Proving Temple's hypothesis for ¹A₁, ³B₂ and ¹B₂ in He₂H₂⁴⁺ (R × 5R/4 rectangle, R = 1.5 bohr)

Two electrons move in the continuum around fixed nuclei: He(1), H(1), H(2) and He(2) go round a rectangle, whose side He(1)–H(1) is R and whose side H(1)–H(2) is 5R/4, where R = 1.5. In atomic units Ĥ = h₁ + h₂ + 1/r₁₂, with h = −∇²/2 − 2/r_He(1) − 1/r_H(1) − 1/r_H(2) − 2/r_He(2). Energies omit the nuclear repulsion, 2·2/1.5 + 1/1.875 + 4/1.875 + 2·2/2.401 ≈ 6.999. The point group is C2v, with He(1) at (0, −0.94, −0.50), H(1) at (0, −0.94, 1.00), H(2) at (0, 0.94, 1.00) and He(2) at (0, 0.94, −0.50). In each of the sectors ¹A₁ (totally symmetric), ³B₂ (transforming like y) and ¹B₂, the levels are E₀ ≤ E₁ ≤ …, with each multiplet counted once. How much repulsion must a bound on E₁ keep for Temple's inequality to bound E₀?

Bounds are rounded outwards (lower ones and ρ down, upper ones up). Gaps and widths come from the printed numbers, and the gaps are rounded up.

For a normalized ψ of K symmetrized correlated Gaussians, λ = ⟨Ĥ⟩ is an upper bound and r = (Ĥ − λ)ψ is the residual. If λ < ρ ≤ E₁, then (Ĥ − E₀)(Ĥ − ρ) ≥ 0, which gives Temple's E₀ ≥ λ − ‖r‖²/(ρ − λ). Even with half its kinetic energy, h is certified to stay above −7. So with T the electrons' kinetic energy and any s > 0, Ĥ + c ≥ (T + s)/2 for c = 14 + s/2. Dividing the product by Ĥ + c discounts the residual's short wavelengths, and gives the weighted bound E₀ ≥ λ − μ(ρ + c)/(ρ − λ) for a certified μ ≥ 2⟨r|(T + s)⁻¹|r⟩. Both norms are rounded up far enough to cover the rounding of λ.

The states of h below −0.86 are counted by the eigenvalues above 1 of its Birman–Schwinger kernel. Expanding that in 2024 Sturmians, with a bound on the rest, shows that eigenvalue number 29 is at most 0.974, so there are only 28: 12×a₁ + 7×b₂ + 6×b₁ + 3×a₂. Gaussian orbitals |i⟩ approximate those, and 5×a₁ + 4×b₂ + a₂ + b₁ more allow for correlation. Bounds on their residuals prove h ≥ Σ eᵢ|i⟩⟨i| − 0.86(1 − P), where P projects on all 39. These are the main ones used below, with their radius about the centre of charge, their mean inverse distance from each kind of centre (which shows where they sit) and their e:

orbital | √⟨r²⟩ | ⟨1/r_He(1)⟩ | ⟨1/r_H(1)⟩ | e
1a₁ | 1.18 | 1.23 | 0.61 | −4.427
1b₂ | 1.33 | 1.33 | 0.58 | −3.908
2a₁ | 1.54 | 0.67 | 0.91 | −2.977
2b₂ | 1.8 | 0.63 | 0.92 | −2.356
3a₁ | 1.9 | 0.70 | 0.54 | −2.099
4a₁ | 2.3 | 0.59 | 0.42 | −1.972
3b₂ | 2.8 | 0.51 | 0.38 | −1.662
6a₁ | 3.1 | 0.39 | 0.44 | −1.476

Without repulsion a configuration has its bare energy, the sum of its e. A state with an electron outside P is only known to lie above −4.427 − 0.86 = −5.287, a ceiling on every bound from these orbitals. Bazley's projection restores part of the repulsion: by Cauchy–Schwarz, 1/r₁₂ is at least the operator that is (Q r₁₂ Q)⁻¹ on a set Q of configurations and 0 elsewhere, so that replacement lowers every level. A bound is set either by an eigenvalue of the matrix inside Q or by something left outside. Q starts from the lowest two configurations. Each later step adds the lowest one outside if that holds the bound down, and otherwise the one that gains most at that step. The first few give a certificate: with their bare energies D on a diagonal and a rounded matrix M ≥ Q r₁₂ Q, completing squares in D + M⁻¹ − x leaves as many negative ones as there are eigenvalues below x. That is done with the exact M⁻¹ and shown rounded, without terms under 0.0005, and rounding M and x can leave it a little below the table's row for the same configurations. The conclusions use each table's last row, and not these short certificates. Each table also shows how far below λ the two bounds on E₀ fall with that ρ, rounded up.

¹A₁ has 17·18/2 (a₁⊗a₁) + 11·12/2 (b₂⊗b₂) + 7·8/2 (b₁⊗b₁) + 4·5/2 (a₂⊗a₂) = 257 configurations. With K = 256 (52 s), λ = −8.0631448, ‖r‖² = 0.0704, s = 2, c = 15 and μ = 4.95×10⁻⁶.

added to Q | its bare energy | ρ set by | ρ | ρ − λ | Temple gap | weighted gap
nothing |  | (1b₂)² | −7.816 | 0.2471448 | 0.285 | 0.0001439
(1a₁)² | −4.427 − 4.427 = −8.854 | (1b₂)² | −7.816 | 0.2471448 | 0.285 | 0.0001439
(1b₂)² | −3.908 − 3.908 = −7.816 | 1a₁ 2a₁ | −7.404 | 0.6591448 | 0.107 | 0.0000571
1a₁ 2a₁ | −4.427 − 2.977 = −7.404 | Q's matrix | −7.091 | 0.9721448 | 0.0725 | 0.0000403
1b₂ 3b₂ | −3.908 − 1.662 = −5.570 | Q's matrix | −7.079 | 0.9841448 | 0.0716 | 0.0000399
1a₁ 4a₁ | −4.427 − 1.972 = −6.399 | Q's matrix | −7.072 | 0.9911448 | 0.0711 | 0.0000396
1a₁ 3a₁ | −4.427 − 2.099 = −6.526 | Q's matrix | −7.066 | 0.9971448 | 0.0707 | 0.0000394
all 257 |  | Q's matrix | −6.993 | 1.0701448 | 0.0658 | 0.0000371

Dropping the repulsion already gives ρ > λ. For the first three, with x = −7.092:

rows of M | rows of M⁻¹, to four decimals | diagonal of D + M⁻¹ − x
1.449  −0.464  −0.127 | 0.7681  0.2252  0.0664 | −0.9939
−0.464  1.608  −0.087 | 0.2252  0.6896  0.0502 | −0.0344
−0.127  −0.087  1.765 | 0.0664  0.0502  0.5738 | 0.2618

The quadratic form is about −0.994(v₁ − 0.227v₂ − 0.067v₃)² + 0.266(v₃ + 0.245v₂)² + 0.0006v₂². Outside Q nothing is below 1a₁ 3a₁ at −6.526, so E₁ ≥ −7.092, against the table's −7.091.

³B₂ has 17·11 (a₁⊗b₂) + 7·4 (b₁⊗a₂) = 215 configurations. With K = 256 (52 s), λ = −7.7922880, ‖r‖² = 0.0744, s = 2, c = 15 and μ = 2.68×10⁻⁶.

added to Q | its bare energy | ρ set by | ρ | ρ − λ | Temple gap | weighted gap
nothing |  | 1b₂ 2a₁ | −6.885 | 0.9072880 | 0.0821 | 0.0000240
1a₁ 1b₂ | −4.427 − 3.908 = −8.335 | 1b₂ 2a₁ | −6.885 | 0.9072880 | 0.0821 | 0.0000240
1b₂ 2a₁ | −3.908 − 2.977 = −6.885 | 1a₁ 2b₂ | −6.783 | 1.0092880 | 0.0738 | 0.0000219
1a₁ 2b₂ | −4.427 − 2.356 = −6.783 | Q's matrix | −6.415 | 1.3772880 | 0.0541 | 0.0000168
2b₂ 3a₁ | −2.356 − 2.099 = −4.455 | Q's matrix | −6.410 | 1.3822880 | 0.0539 | 0.0000167
1b₂ 6a₁ | −3.908 − 1.476 = −5.384 | Q's matrix | −6.406 | 1.3862880 | 0.0537 | 0.0000167
2a₁ 3b₂ | −2.977 − 1.662 = −4.639 | Q's matrix | −6.404 | 1.3882880 | 0.0536 | 0.0000166
all 215 |  | Q's matrix | −6.382 | 1.4102880 | 0.0528 | 0.0000164

Dropping the repulsion already gives ρ > λ. For the first three, with x = −6.416:

rows of M | rows of M⁻¹, to four decimals | diagonal of D + M⁻¹ − x
2.01  −0.04  0.12 | 0.4993  0.0067  −0.0270 | −1.4197
−0.04  2.04  −0.23 | 0.0067  0.4962  0.0525 | 0.0272
0.12  −0.23  2.16 | −0.0270  0.0525  0.4701 | 0.1031

The quadratic form is about −1.420(v₁ − 0.005v₂ + 0.019v₃)² + 0.104(v₃ + 0.505v₂)² + 0.0008v₂². Outside Q nothing is below 1a₁ 3b₂ at −6.089, so E₁ ≥ −6.416, against the table's −6.415.

¹B₂ has 17·11 (a₁⊗b₂) + 7·4 (b₁⊗a₂) = 215 configurations. With K = 256 (57 s), λ = −7.2106294, ‖r‖² = 0.0844, s = 2, c = 15 and μ = 6.40×10⁻⁶.

added to Q | its bare energy | ρ set by | ρ | ρ − λ | Temple gap | weighted gap
nothing |  | 1b₂ 2a₁ | −6.885 | 0.3256294 | 0.260 | 0.0001595
1a₁ 1b₂ | −4.427 − 3.908 = −8.335 | 1b₂ 2a₁ | −6.885 | 0.3256294 | 0.260 | 0.0001595
1b₂ 2a₁ | −3.908 − 2.977 = −6.885 | 1a₁ 2b₂ | −6.783 | 0.4276294 | 0.198 | 0.0001230
1a₁ 2b₂ | −4.427 − 2.356 = −6.783 | Q's matrix | −6.439 | 0.7716294 | 0.110 | 0.0000711
2b₂ 3a₁ | −2.356 − 2.099 = −4.455 | Q's matrix | −6.435 | 0.7756294 | 0.109 | 0.0000707
1b₂ 6a₁ | −3.908 − 1.476 = −5.384 | Q's matrix | −6.432 | 0.7786294 | 0.109 | 0.0000705
2a₁ 3b₂ | −2.977 − 1.662 = −4.639 | Q's matrix | −6.431 | 0.7796294 | 0.109 | 0.0000704
all 215 |  | Q's matrix | −6.414 | 0.7966294 | 0.106 | 0.0000690

Dropping the repulsion already gives ρ > λ. For the first three, with x = −6.439:

rows of M | rows of M⁻¹, to four decimals | diagonal of D + M⁻¹ − x
1.075  −0.163  −0.136 | 0.9558  0.0988  0.0840 | −0.9402
−0.163  1.976  −0.469 | 0.0988  0.5446  0.1281 | 0.0986
−0.136  −0.469  2.099 | 0.0840  0.1281  0.5105 | 0.1665

The quadratic form is about −0.940(v₁ − 0.105v₂ − 0.089v₃)² + 0.174(v₃ + 0.787v₂)² + 0.0013v₂². Outside Q nothing is below 1a₁ 3b₂ at −6.089, so E₁ ≥ −6.439.

Below, E₀ is enclosed by λ and the smallest gap. Separate Ritz calculations bound E₁ from above. The width of E₀'s enclosure is given relative to the ionization energy (the ion's ground energy, from a separate trial function, less this level's upper bound: −4.426 + 8.063 = 3.637 for ¹A₁, −4.426 + 7.792 = 3.366 for ³B₂, −4.426 + 7.210 = 2.784 for ¹B₂).

sector | leading configurations of E₀ → E₁ (uncertified) | E₀ | width | E₁ | E₁ − E₀
¹A₁ | (1a₁)² (91%) → (1b₂)² (72%) | [−8.0631819, −8.0631448] | 0.0010% | [−6.993, −6.949] | [1.070, 1.115]
³B₂ | 1a₁ 1b₂ (over 99%) → 1b₂ 2a₁ (75%) | [−7.7923044, −7.7922880] | 0.00049% | [−6.382, −6.373] | [1.410, 1.420]
¹B₂ | 1a₁ 1b₂ (94%) → 1b₂ 2a₁ (56%) | [−7.2106984, −7.2106294] | 0.0025% | [−6.414, −6.406] | [0.796, 0.805]

The second Ritz value of ψ's Gaussians, −6.387 in ¹B₂, is above E₁ and would be a false ρ. The lowest triplet is ³B₂, as the same methods give ³A₁ ≥ −6.874, ³B₁ ≥ −6.310 and ³A₂ ≥ −5.825.